Handy–Bessis bounds for the potential 5/r⁶ − 5/r (three dimensions, ℓ = 0)

A particle in three dimensions has H = p² + V(r), with V = 5/r⁶ − 5/r and ħ = 2m = 1. Its angular momentum is ℓ = 0. The continuous spectrum starts at 0. Bound the lowest level of this sector, E₀.

Bounds, including derived ones, are rounded outwards (lower ones down, upper ones up). Widths and widening factors come from the printed numbers.

The reduced radial function u obeys −u″ + Uu = Eu, with U = V, and vanishes at the origin faster than any power. The lowest state has no node, so μₜ = ∫rᵗu dr are the moments of a positive measure. For a test function h, (H − E)h = R with
  R = −h″ + (−5r⁻¹ + 5r⁻⁶ − E)h.
At E = E₀, ∫Ru dr = 0. Taking h = rᵗ for any integer t gives
  −Eμₜ − 5μₜ₋₁ − t(t − 1)μₜ₋₂ + 5μₜ₋₆ = 0
With μ₀ = 1, in terms of E, μ₁, μ₋₁, μ₋₂, μ₋₃ and μ₋₄,
  μ₋₆ = 0.2E + μ₋₁
  μ₋₇ = 0.2Eμ₋₁ + μ₋₂ + 0.4μ₋₃
  μ₋₅ = 1 + 0.2Eμ₁
  μ₋₈ = 0.2Eμ₋₂ + μ₋₃ + 1.2μ₋₄

Their Hankel matrix must be positive, also when weighted by r. Where that fails, some h has R > 0, which the integral above forbids at E₀. At E = −1.66,
  h = r⁵ − 30r⁴ + 340r³ − 1780r² + 4250r − 3476 + 950r⁻¹
  h″ = 20r³ − 360r² + 2040r − 3560 + 1900r⁻³
  R = 1.66r⁵ − 54.8r⁴ + 694.4r³ − 4294.8r² + 13915r − 23460.16 + 18962r⁻¹ − 4900r⁻² − 200r⁻³ − 8900r⁻⁴ + 21250r⁻⁵ − 17380r⁻⁶ + 4750r⁻⁷
R is positive for r > 0, with minimum 5.5 at r ≈ 1.70. As h > 0 too, the local energy E + R/h exceeds E, and E₀ > −1.66 (Barta).
At E = −1.42,
  h = r⁶ − 37r⁵ + 560r⁴ − 4420r³ + 19260r² − 44150r + 45620 − 21710r⁻¹ + 4000r⁻²
  h″ = 30r⁴ − 740r³ + 6720r² − 26520r + 38520 − 43420r⁻³ + 24000r⁻⁴
  R = 1.42r⁶ − 57.54r⁵ + 950.2r⁴ − 8336.4r³ + 42729.2r² − 132473r + 247015.4 − 259113.2r⁻¹ + 117030r⁻² + 1320r⁻³ + 72300r⁻⁴ − 220750r⁻⁵ + 228100r⁻⁶ − 108550r⁻⁷ + 20000r⁻⁸
R is positive for r > 0, with minimum 2.7 at r ≈ 5.19. Here h changes sign at r ≈ 0.655 and 5.36. Kept only where h < 0, so that hR < 0, the test function is a trial state of energy below E, so E₀ < −1.42.
The table has the best bounds found as more moments are used, each with an exactly checked h. Diagonalization guides the search for E. The interval's width is relative to the first excitation energy in this sector, E₁ − E₀ ≈ 0.816.

moments | matrix size | E₀ | width | seconds
r⁻⁴ to r² | 4 | ≥ −4.00 | — | 0.03
r⁻⁵ to r³ | 5 | ≥ −2.33 | — | 0.02
r⁻⁶ to r⁴ | 6 | ≥ −2.33 | — | 0.03
r⁻⁷ to r⁵ | 7 | [−1.61, −0.56] | 1.3 | 0.07
r⁻⁸ to r⁶ | 8 | [−1.61, −1.435] | 0.21 | 0.07
r⁻⁹ to r⁷ | 9 | [−1.488, −1.435] | 0.065 | 0.1
r⁻¹¹ to r⁹ | 11 | [−1.4790, −1.4758] | 0.0039 | 0.2
r⁻¹³ to r¹¹ | 13 | [−1.47818, −1.4772] | 0.0012 | 0.2
r⁻¹⁵ to r¹³ | 15 | [−1.477916, −1.47780] | 1.4×10⁻⁴ | 0.3
r⁻¹⁷ to r¹⁵ | 17 | [−1.477894, −1.477879] | 1.8×10⁻⁵ | 0.4
r⁻²¹ to r¹⁹ | 21 | [−1.47788685, −1.47788643] | 5.1×10⁻⁷ | 0.9

With moments from r⁻⁹ to r⁷: leaving out the matrix weighted by r widens the interval to [−1.72, −1.435], by a factor of 5.4.

Let E* be the lowest level for ℓ = 1. With test functions h,
  R = −h″ + (−5r⁻¹ + 2r⁻² + 5r⁻⁶ − E)h
  −Eμₜ − 5μₜ₋₁ − (t + 1)(t − 2)μₜ₋₂ + 5μₜ₋₆ = 0
  μ₋₆ = 0.2E + μ₋₁ − 0.4μ₋₂
  μ₋₇ = 0.2Eμ₋₁ + μ₋₂
  μ₋₅ = 1 + 0.2Eμ₁ − 0.4μ₋₁
At E = −1.23,
  h = r⁵ − 30r⁴ + 360r³ − 2080r² + 5600r − 5100 + 1600r⁻¹
  h″ = 20r³ − 360r² + 2160r − 4160 + 3200r⁻³
  R = 1.23r⁵ − 41.9r⁴ + 574.8r³ − 4058.4r² + 15848r − 34273 + 38673r⁻¹ − 18350r⁻² + 1800r⁻³ − 10400r⁻⁴ + 28000r⁻⁵ − 25500r⁻⁶ + 8000r⁻⁷
R is positive for r > 0, with minimum 15 at r ≈ 2.17. Also h > 0, so E* > −1.23.
Moments from r⁻²¹ to r¹⁹ put E* in [−1.11398595, −1.11398545], and E* − E₀ in [0.36390048, 0.36390140].